Blume–Capel model on the kagome bilayer, with J₁, J₁′ and D

The infinite kagome bilayer consists of the integer points (x, y, z) with z = 0 or 1, and x and y not both even, with metric R² = x² + xy + y² + z². Each site has a spin S = 0 or ±1, and H = Σ J SᵢSⱼ + Σ D Sᵢ², counting each pair once, with couplings labelled by symmetry class.

class | R² | example | pairs per site
1 | 1 | (1,0,0) to (0,1,0), Δz = 0 | 2
1′ | 1 | (1,0,0) to (1,0,1), Δz = ±1 | 1/2

Bound the ground-state energy per site, E₀, for (J₁, J₁′, D) = (2, −1, 2), (3, 2, 2) and (5, 3, 1).

With spatial averages Q = ⟨S²⟩ and C = ⟨SᵢSⱼ⟩, the energy per site is E = 2J₁C₁ + (1/2)J₁′C₁′ + DQ. An inequality that holds in every state of a small cluster can be averaged over all the cluster's symmetry images. That makes it a linear constraint on these moments in any configuration, periodic or not. Below, a, b, c, … are the values on a cluster's sites, in order, and brackets give the classes of their pairs. Each step adds a constraint that the last optimum violates, and minimizes E again. The steps were picked from a wider search, with the final certificate known.

For (2, −1, 2), E = 2Q + 4C₁ − (1/2)C₁′. Term by term, E ≥ −9/2 at the moments (Q, C₁, C₁′) = (0, −1, 1).
On the pair a (1,0,0), b (1,0,1) [in class 1′], the integer N = a−b has ⟨N⟩ = 0 and ⟨N²⟩ = 2Q − 2C₁′, so N(N−1) ≥ 0 gives L₁ = Q − C₁′ ≥ 0. It was −1 at the last optimum; now linear programming gives E ≥ −4 at (0, −1, 0).
On (1,0,0), (0,1,0) [in class 1], a² + b² + 2ab ≥ 0 in all 3² states, so L₂ = Q + C₁ ≥ 0. It was −1; now E ≥ −5/2 at (1, −1, 1).
On the equilateral triangle a (1,0,0), b (0,1,0), c (1,1,0) [all pairs in class 1], a² + b² + c² + 2ab + 2ac + 2bc ≥ 0 in all 3³ states, so L₃ = Q + 2C₁ ≥ 0. It was −1; now E ≥ −1/2 at (1, −1/2, 1).
On the sites of L₃, ab + ac + bc ≥ −1 in all 3³ states, so L₄ = 1 + 3C₁ ≥ 0. It was −1/2; now E ≥ −1/3 at (2/3, −1/3, 2/3).
The certificate is E + 1/3 = (1/2)L₁ + (3/2)L₃ + (1/3)L₄, in which no term is negative. From above, a search of periodic cells suggests S = −1 at (0,1,0), (0,1,1); S = +1 at (1,0,0), (1,0,1); otherwise S = 0, with periods (2,0,0), (0,2,0) (6-site cell). Per cell SᵢSⱼ sums to −4 over 12 and 2 over 3 pairs, which matches the optimum, so E₀ = −1/3.
Relative to the ordering energy (a uniformly random configuration’s energy minus this one’s), 4/3 + 1/3 = 5/3, the gap went 250%, 220%, 130%, 10%, 0, and dropping one constraint reopens it to 10% (L₁), 30% (L₃) or 10% (L₄). For general couplings the multipliers are −J₁′/2 on L₁, (J₁′ + 2D)/2 on L₃ and (2J₁ − J₁′ − 2D)/3 on L₄. Varying J₁′ alone, the proof holds for −4 ≤ J₁′ ≤ 0. Below −4 the structure is beaten by S = −1 where x ≡ 0 mod 2; otherwise S = +1 (6-site cell), with moments (1, −1/3, 1). Above 0 it is beaten by S = −1 at (1,1,0), (1,0,1); S = +1 at (1,0,0), (1,1,1); otherwise S = 0, with periods (2,0,0), (0,2,0) (6-site cell), with moments (2/3, −1/3, −2/3).

For (3, 2, 2), E = 2Q + 6C₁ + C₁′. With L₁ to L₄, E ≥ −5/3 at (2/3, −1/3, −1).
On the sites of L₁, a² + b² + 2ab ≥ 0 in all 3² states, so L₅ = Q + C₁′ ≥ 0. It was −1/3; now E ≥ −4/3 at (2/3, −1/3, −2/3).
The certificate is E + 4/3 = L₃ + (4/3)L₄ + L₅. Take S = −1 at (1,1,0), (1,0,1); S = +1 at (1,0,0), (1,1,1); otherwise S = 0, with periods (2,0,0), (0,2,0) (6-site cell). Per cell SᵢSⱼ sums to −4 over 12 and −2 over 3 pairs, which matches the optimum, so E₀ = −4/3.
Relative to the ordering energy, 4/3 + 4/3 = 8/3, the gap went 13%, 0, and dropping one constraint reopens it to 13% (L₃), 25% (L₄) or 13% (L₅). As Q = 2/3 + L₃ − (2/3)L₄, any configuration within ε of E₀ has 2/3 − (1/2)ε ≤ Q ≤ 2/3 + ε.

For (5, 3, 1), E = Q + 10C₁ + (3/2)C₁′. With L₁ to L₅, E ≥ −23/6 at (1, −1/3, −1).
The certificate is E + 23/6 = (10/3)L₄ + L₅ + (1/2)(1 + C₁′). Take S = −1 where x + z ≡ 1 mod 2; otherwise S = +1 (6-site cell). Per cell SᵢSⱼ sums to −4 over 12 and −3 over 3 pairs, which matches the optimum, so E₀ = −23/6.
Relative to the ordering energy, 2/3 + 23/6 = 9/2, dropping one constraint reopens the gap to 37% (L₄) or 7.4% (L₅). For general couplings the multipliers are 2J₁/3 on L₄, D on L₅ and (J₁′ − 2D)/2 on (1 + C₁′). Varying D alone, the proof holds for 0 ≤ D ≤ 3/2. Above 3/2 the structure is beaten by S = −1 at (1,1,0), (1,0,1); S = +1 at (1,0,0), (1,1,1); otherwise S = 0, with periods (2,0,0), (0,2,0) (6-site cell), with moments (2/3, −1/3, −2/3).

The searches whose results were kept took 0.1 s.